Lower bounds from spin-reflection positivity for a 12-site piece of the square lattice in the Hubbard model

The sites, with one orbital each, lie on a square grid:

 1   2   3   4
 5       6   7
 8   9  10  11
        12

The 14 nearest-neighbour bonds are 1–2–3–4, 6–7, 8–9–10–11, 1–5, 3–6, 4–7, 5–8, 6–10, 7–11 and 10–12. The Hamiltonian is H = −t Σ hᵢⱼ + U Σ nᵢ↑nᵢ↓, where hᵢⱼ = Σσ (c†ᵢσ cⱼσ + h.c.) hops along a bond. Here t = 1 and U = 4, so energies are in units of t.

E(M) is the lowest energy of this finite lattice model with 12 electrons and Sᶻ = M, that is, with total spin at least M. We certify these energies and the spin gap.

Bounds are rounded outwards (lower ones down, upper ones up), unless marked ≈. Differences and percentages come from the printed numbers, and errors marked < are rounded up.

Sites 2, 4, 5, 6, 9, 11 and 12 form one sublattice, against five in the other, and we start from half the difference, M = 1. Exchange particles and holes for the down spins, with a sign on one sublattice. A state becomes a 792×792 matrix W, indexed by the occupations a of seven up electrons and b of seven down holes. H acts as L(W) = TW + WT + D∘W, where T is the spinless hopping, ∘ multiplies entries, and D(a, b) = 28 − 4a·b. The cross term is minus a Gram matrix.

Replacing a Hermitian W by |W| can't raise that term and changes no other, so some lowest state has W₀ ⪰ 0 (Lieb). If W ≻ 0 and L(W) ⪰ eW, then E(1) tr(W₀W) = tr(W₀L(W)) ≥ e tr(W₀W). This matrix form of Barta's bound needs only 792×792 factorizations for 627,264 amplitudes. The one-electron levels are ±2.623, ±1.732 (twice), ±0.844, ±0.639 and 0 (twice). W = 1 has L(W) = 2T, so the lowest seven give e ≈ 2×(−7.570) = −15.140. The best determinant found gives −6.20569 and a converged Lanczos vector −7.20023. Errors below are measured from the latter, as shares of the correlation energy between the two, 0.99454.

The matrix exp(−βT) is a projected spin-density-wave state, and multiplying its entries by exp(−gD), a Gutzwiller factor, keeps it positive. With tr W² = 1 and δ = 10⁻⁷ added to the diagonal, the largest e and the Rayleigh quotient bracket E(1) (a dash is below −100):

β | g = 0 | g = 0.05 | g = 0.1 | g = 0.2 | g = 0.3
0.3 | [−9.3, −5.6] | [−10.0, −5.1] | [−10.7, −4.5] | [−11.8, −3.3] | [−12.8, −2.3]
0.5 | [−25, −6.33] | [−8.9, −6.31] | [−9.0, −5.9] | [−10.4, −4.8] | [−11.6, −3.6]
0.7 | [−77, −6.1] | [−19, −6.59] | [−8.3, −6.61] | [−9.4, −5.7] | [−10.7, −4.4]
1.5 | [–, −4.8] | [−53, −5.9] | [−19, −6.67] | [−10.0, −6.83] | [−10.0, −5.8]
3 | [–, −4.0] | [−68, −5.3] | [−32, −6.24] | [−17.1, −6.76] | [−14.1, −6.0]
10 | [–, −3.8] | [–, −5.1] | [−81, −6.0] | [−56, −6.60] | [−57, −6.0]

The best lower bound here, at β = 0.7 and g = 0.1, errs by 111%, and the best upper bound, at β = 1.5 and g = 0.2, by 37%. Lanczos vectors grown from W = 1 needn't be positive, so δ is tuned for their lower bounds.

steps | least eigenvalue of W | δ | E(1) ≥ | error | E(1) ≤ | error
4 | −0.02 | 0.1 | −10.67 | 349% | −6.102 | 110%
8 | −0.005 | 0.03 | −8.95 | 176% | −6.952 | 25%
12 | −0.005 | 0.03 | −10.82 | 364% | −7.129 | 7.2%
16 | −0.004 | 0.03 | −11.29 | 411% | −7.187 | 1.3%
24 | −10⁻⁵ | 3×10⁻⁴ | −7.85 | 65% | −7.20009 | 0.014%
32 | 5×10⁻⁶ | 3×10⁻⁵ | −7.35 | 15% | −7.20023 | <0.002%

After 113 Lanczos steps, W's eigenvalues begin 0.742, 0.240, 0.220, 0.195 and 0.174. With δ = 10⁻⁹ it proves −7.20024 ≤ E(1) ≤ −7.20023, in 7.1 s. Other sectors go the same way.

M | size of W | free electrons | E(M) ≥ | E(M) ≤ | E(M) − E(M − 1)
0 | 924 | −15.140 | −7.2003 | −7.2002 | –
1 | 792 | −15.140 | −7.2003 | −7.2002 | [−0.0001, 0.0001]
2 | 495 | −13.862 | −6.6443 | −6.6442 | [0.5559, 0.5561]
3 | 220 | −12.174 | −5.6932 | −5.6931 | [0.9510, 0.9512]
4 | 66 | −8.710 | −4.2099 | −4.2098 | [1.4832, 1.4834]
5 | 12 | −5.246 | −2.5256 | −2.5255 | [1.6842, 1.6844]
6 | 1 | 0.000 | 0.0000 | 0.0000 | [2.5255, 2.5256]

So E(1) belongs to a triplet, no state lies more than 0.0001 below it, and the lowest state of higher spin is 0.5559 to 0.5561 above it, against 1.278 for free electrons.